A one-dimensional cluster A₂BC with contact forces

The real line holds two bosons A of mass 4, one particle B of mass 9 and one particle C of mass 2. H = Σpᵢ²/2mᵢ + Σgᵢⱼδ(xᵢ − xⱼ) over six pairs (ħ = 1), where g(AA) = −4, g(AB) = −1, g(AC) = −3 and g(BC) = 0. Is A₂BC stable, and where is the bottom E of its spectrum?

Decimal bounds, including those on the margin of stability, are rounded outwards (lower ones down, upper ones up). Percentages come from the printed bounds.

A pair of reduced mass μ has the cusp exp(−κ|x|), with κ = −μg: κ(AA) = 4 × 2 = 8, κ(AB) = 1 × 36/13 = 36/13, κ(AC) = 3 × 4/3 = 4 and κ(BC) = 0 × 18/11 = 0. So A₂ is bound at −½ × 8 × 4 = −16, AB is bound at −½ × 36/13 × 1 = −18/13 and AC is bound at −½ × 4 × 3 = −6.

Hall–Post: the internal kinetic energy is the sum of the pairs' relative ones with weights (mᵢ + mⱼ)/19, and each weight divides that pair's energy. That gives E ≥ −16/(8/19) − 2 × (18/13)/(13/19) − 2 × 6/(6/19) = −13528/169 ≥ −80.0474.

Barta: E is at least the least Hψ/ψ of any positive ψ. The product ψ of the six cusps cancels every δ, and decays in each gap at the rate a = Σκ of the pairs spanning it. With vᵢ = −∂ᵢ ln ψ/mᵢ, the six orderings up to reflection have
ordering | a | v | Hψ/ψ = −Σ½mv² | probability, rounded to sum to 1
AABC | 192/13, 176/13, 8 | −48/13, 4/13, 8/13, 4 | −4608/169 − 32/169 − 288/169 − 16 = −7632/169 | 0.1311
AACB | 192/13, 176/13, 72/13 | −48/13, 4/13, 4, 8/13 | −4608/169 − 32/169 − 16 − 288/169 = −7632/169 | 0.1894
ABAC | 192/13, 192/13, 8 | −48/13, 0, 22/13, 4 | −4608/169 − 968/169 − 16 = −8280/169 | 0.1202
ABCA | 192/13, 192/13, 192/13 | −48/13, 0, 0, 48/13 | −4608/169 − 4608/169 = −9216/169 | 0.0651
ACAB | 192/13, 192/13, 72/13 | −48/13, 0, 30/13, 8/13 | −4608/169 − 1800/169 − 288/169 = −6696/169 | 0.1736
BAAC | 72/13, 192/13, 8 | −8/13, −30/13, 22/13, 4 | −288/169 − 1800/169 − 968/169 − 16 = −5760/169 | 0.3206
The least value, in ABCA, proves E ≥ −9216/169 ≥ −54.5326. The probabilities go as 1/Πa, and averaging with their unrounded values gives E ≤ −324864/7787 ≤ −41.7187.

The v need not be a gradient. Squaring ∂ᵢ + mᵢvᵢ proves E ≥ −max Σ½mv² whenever the separation speeds of two neighbours, before and after their exchange, add up to at least −2g: 8 for AA, 2 for AB, 6 for AC and 0 for BC. The optimum rounds to this, with v reversed and negated in mirror images.
ordering | v | Σ½mv²
AABC | −3.7, 0.3, 0.71, 3.56 | 42.50205
AACB | −3.7, 0.3, 3.56, 0.71 | 42.50205
ABAC | −3.26, −0.11, 1.48, 4.1 | 42.50045
ABCA | −3.19, −0.05, −0.05, 3.33 | 42.54375
ACAB | −3.84, −0.67, 2.07, 0.93 | 42.40195
BAAC | −0.96, −2.11, 1.89, 4.72 | 42.474
In BAAC, for instance, BA has −1.15 + 3.15 = 2 with ABAC, AA has 2 × 4 = 8 and AC has 2.83 + 3.17 = 6 with BACA. Hence E ≥ −42.54375.

For an upper bound, let the rate in a gap depend freely on the two groups that it separates: a = 14.6 for A–ABC, 7.2 for B–A₂C, 8.5 for C–A₂B, 13.9 for A₂–BC and 15.5 for AB–AC.
ordering | probability, rounded to sum to 1 | v | Σ½mv² | contacts Σga
AABC | 0.1544 | −3.65, 0.175, 0.6, 4.25 | 46.39 | −58.4 − 13.9 = −72.3
AACB | 0.1823 | −3.65, 0.175, 3.35, 0.8 | 40.81 | −58.4 − 41.7 = −100.1
ABAC | 0.1384 | −3.65, −0.1, 1.75, 4.25 | 50.88 | −14.6 − 15.5 − 25.5 = −55.6
ABCA | 0.0806 | −3.65, −0.1, 0.45, 3.65 | 53.54 | −14.6 − 43.8 = −58.4
ACAB | 0.1635 | −3.65, −0.45, 2.075, 0.8 | 38.34 | −43.8 − 46.5 − 7.2 = −97.5
BAAC | 0.2808 | −0.8, −2.075, 1.75, 4.25 | 35.68 | −7.2 − 62 − 25.5 = −94.7
The unrounded entries give E ≤ −42.0967, and sums of 3, 8 and 24 such functions, with identical particles told apart and then symmetrized, give −42.1651, −42.2382 and −42.2720 (1.2 s).

Against E ≤ −42.2720, relative gaps are 89% for Hall–Post, 29% for Barta and 0.50% for the unrounded v, whose bound is −42.4840 (20 ms). Uncertified, the optimum's multipliers (and the trial state) give probability 0.243 (0.263) to BAAC, 0.184 (0.178) to AACB and 0.166 (0.164) to AABC, the trial state's three likeliest orderings, while ⟨δ⟩ is 9.30 (9.27) for AA, 5.60 (5.45) for AB, 6.09 (6.10) for AC and 3.67 (3.83) for BC.

The same bound on the fragments gives thresholds of −36 for B + A₂C, at least −21.8538 for C + A₂B, −16 for A₂ + BC, at least −7.6933 for A + ABC and −96/13 for AB + AC. So A₂BC is stable, by at least 6.2720 and at most 6.4840, against B + A₂C.